Lower bounds from smaller clusters, for p e⁺ e⁺ e⁻ e⁻

Five point charges move in continuous three-dimensional space, with H = Σ pᵢ²/2mᵢ + Σᵢ<ⱼ qᵢqⱼ/rᵢⱼ and ħ = 1. Particles 1 to 5 are p, e⁺, e⁺, e⁻, e⁻, with charges +1, +1, +1, −1, −1 and masses 1836.15, 1, 1, 1, 1 in electron masses, so that energies are in hartree. Only Coulomb forces act, and nothing decays. E is the bottom of the spectrum, at zero total momentum, with identical particles symmetric in space. Labels such as 14 name groups of particles. Bound E by splitting H.

Bounds are rounded outwards (lower ones down, upper ones up), with each ν in the sums over pairs rounded down. Gaps, and percentages of them, come from the printed numbers.

If H is split into pieces, E is at least the sum of their ground energies. An attraction −g/r with kinetic energy νk²/2, where the momentum k is conjugate to the separation, has the ground energy −g²/(2ν). An isolated pair has ν = 1/mᵢ + 1/mⱼ:
attracting pairs | g | ν | energy alone
14, 15 | 1 | 1/1836.15 + 1 | −0.4997
24, 25, 34, 35 | 1 | 2 | −0.25

Drop the repulsions (12, 13, 23, 45) and divide each particle's kinetic energy equally among its attractions. Rounded down, the pairs get ν₁₄ = ν₁₅ = 0.3336; ν₂₄ = ν₂₅ = ν₃₄ = ν₃₅ = 5/6, so E ≥ −½[2 × 1/0.3336 + 4 × 1/(5/6)] ≥ −5.3977. Better, particle 1 gives 0.5 to 14 and 0.5 to 15; 2 gives 0.5 to 24 and 0.5 to 25; 3 gives 0.5 to 34 and 0.5 to 35; 4 gives 0.66 to 14, 0.17 to 24 and 0.17 to 34; 5 gives 0.66 to 15, 0.17 to 25 and 0.17 to 35. Then ν₁₄ = ν₁₅ = 0.6602; ν₂₄ = ν₂₅ = ν₃₄ = ν₃₅ = 0.67, and E ≥ −½[2 × 1/0.6602 + 4 × 1/0.67] ≥ −4.4998.

At zero total momentum p₁ can be eliminated, and any combination Σcₙpₙ with cⱼ − cᵢ = 1 (and c₁ = 0) is conjugate to the separation of i and j. A semidefinite program picks
k₁₄ = 0.237p₂ + 0.237p₃ + p₄ + 0.076p₅, ν₁₄ = 0.724
k₁₅ = 0.237p₂ + 0.237p₃ + 0.076p₄ + p₅, ν₁₅ = 0.724
k₂₄ = −0.653p₂ + 0.029p₃ + 0.347p₄ − 0.073p₅, ν₂₄ = 1.074
k₂₅ = −0.653p₂ + 0.029p₃ − 0.073p₄ + 0.347p₅, ν₂₅ = 1.074
k₃₄ = 0.029p₂ − 0.653p₃ + 0.347p₄ − 0.073p₅, ν₃₄ = 1.074
k₃₅ = 0.029p₂ − 0.653p₃ − 0.073p₄ + 0.347p₅, ν₃₅ = 1.074
To three decimals, Σνk² is 0.999p₂² + 0.999p₃² + 0.998p₄² + 0.998p₅² + 0.002p₂·p₄ + 0.002p₂·p₅ + 0.002p₃·p₄ + 0.002p₃·p₅ + 0.002p₄·p₅, and twice the kinetic energy is 1.001p₂² + 1.001p₃² + 1.001p₄² + 1.001p₅² + 0.001p₂·p₃ + 0.001p₂·p₄ + 0.001p₂·p₅ + 0.001p₃·p₄ + 0.001p₃·p₅ + 0.001p₄·p₅. Unrounded, the latter minus the former is positive semidefinite. So E ≥ −½[2 × 1/0.724 + 4 × 1/1.074] ≥ −3.2435.

A triple can also keep part of a repulsion. Each takes a positive part of the kinetic form, which fixes its three ν (rounded here, with their shares of the isolated values; the rest of each is spent in triples that lack that pair). Its energy is at least inf (hφ)/φ for its Hamiltonian h and any φ > 0 (Barta). Here log φ is a polynomial of 255 terms in compactified distances, and Bernstein expansions verify the infimum. With optimized shares:
145: potential −0.37/r₁₄ − 0.37/r₁₅ + 0.4/r₄₅, with ν₁₄ = 0.2890 (29%), ν₁₅ = 0.2890 (29%), ν₄₅ = 0.3145 (16%). Its pair 14 alone would have −0.2369, and the triple is above −0.23976.
245 (and likewise 345): potential −0.25/r₂₄ − 0.25/r₂₅ + 0.3/r₄₅, with ν₂₄ = 0.4573 (23%), ν₂₅ = 0.4573 (23%), ν₄₅ = 0.0027 (0.14%). Its pair 24 alone would have −0.06834, and the triple is above −0.06952.
124 (and likewise 125, 134, 135): potential −0.315/r₁₄ − 0.47/r₂₄ + 0.5/r₁₂, with ν₁₄ = 0.3130 (31%), ν₂₄ = 0.6967 (35%), ν₁₂ = 0.0758 (7.6%). Its pair 14 alone would have −0.1585, and the triple is above −0.16035.
234 (and likewise 235): potential −0.28/r₂₄ − 0.28/r₃₄ + 0.5/r₂₃, with ν₂₄ = 0.4075 (20%), ν₃₄ = 0.4075 (20%), ν₂₃ < 0.0001. Its pair 24 alone would have −0.09620, and the triple is above −0.09634.
So E ≥ −0.23976 − 2 × 0.06952 − 4 × 0.16035 − 2 × 0.09634 ≥ −1.2129.

From above, 300 correlated Gaussians give E ≤ −0.8098, in ball arithmetic. Relative to that energy:
pieces | E ≥ | gap | seconds
pairs, equal shares | −5.3977 | 567% | –
pairs, tuned shares | −4.4998 | 456% | –
pairs, mixed momenta | −3.2435 | 301% | 0.04
triples | −1.2129 | 50% | 110
Thus −1.2129 ≤ E ≤ −0.8098, from the row for triples. Triples close 83% of the gap that pairs leave.

The rest is uncertified. The triples' own trial energies add up to −1.2016, so up to about 2.8% of their gap comes from bounding them, and the rest from the splitting. With the repulsions dropped, the best triples would give about −3.13. In the Gaussian state the repulsion is 0.550 (12, 13), 0.172 (23) and 0.375 (45), or 45% of the pairs' gap of 2.4337. Each triple's mean in that state exceeds its bound. The last column is the loss, relative to |E|, of the best splitting without that triple and its copies.
triple | mean | excess, over all copies | loss without it
145 | −0.21440 | 0.02536 | 14%
245 (×2) | −0.00852 | 0.12200 | 12%
124 (×4) | −0.12710 | 0.13300 | 89%
234 (×2) | −0.03502 | 0.12264 | 13%

The relaxations' optimal ⟨1/r⟩, beside the Gaussian state's:
pairs | coupling | pairs' optimum | triples' optimum | Gaussians
12, 13 | +1 | dropped | 0.13 | 0.275
14, 15 | −1 | 1.38 | 0.71 | 0.730
23 | +1 | dropped | under 0.004 | 0.172
24, 25, 34, 35 | −1 | 0.931 | 0.34 | 0.314
45 | +1 | dropped | 0.12 | 0.375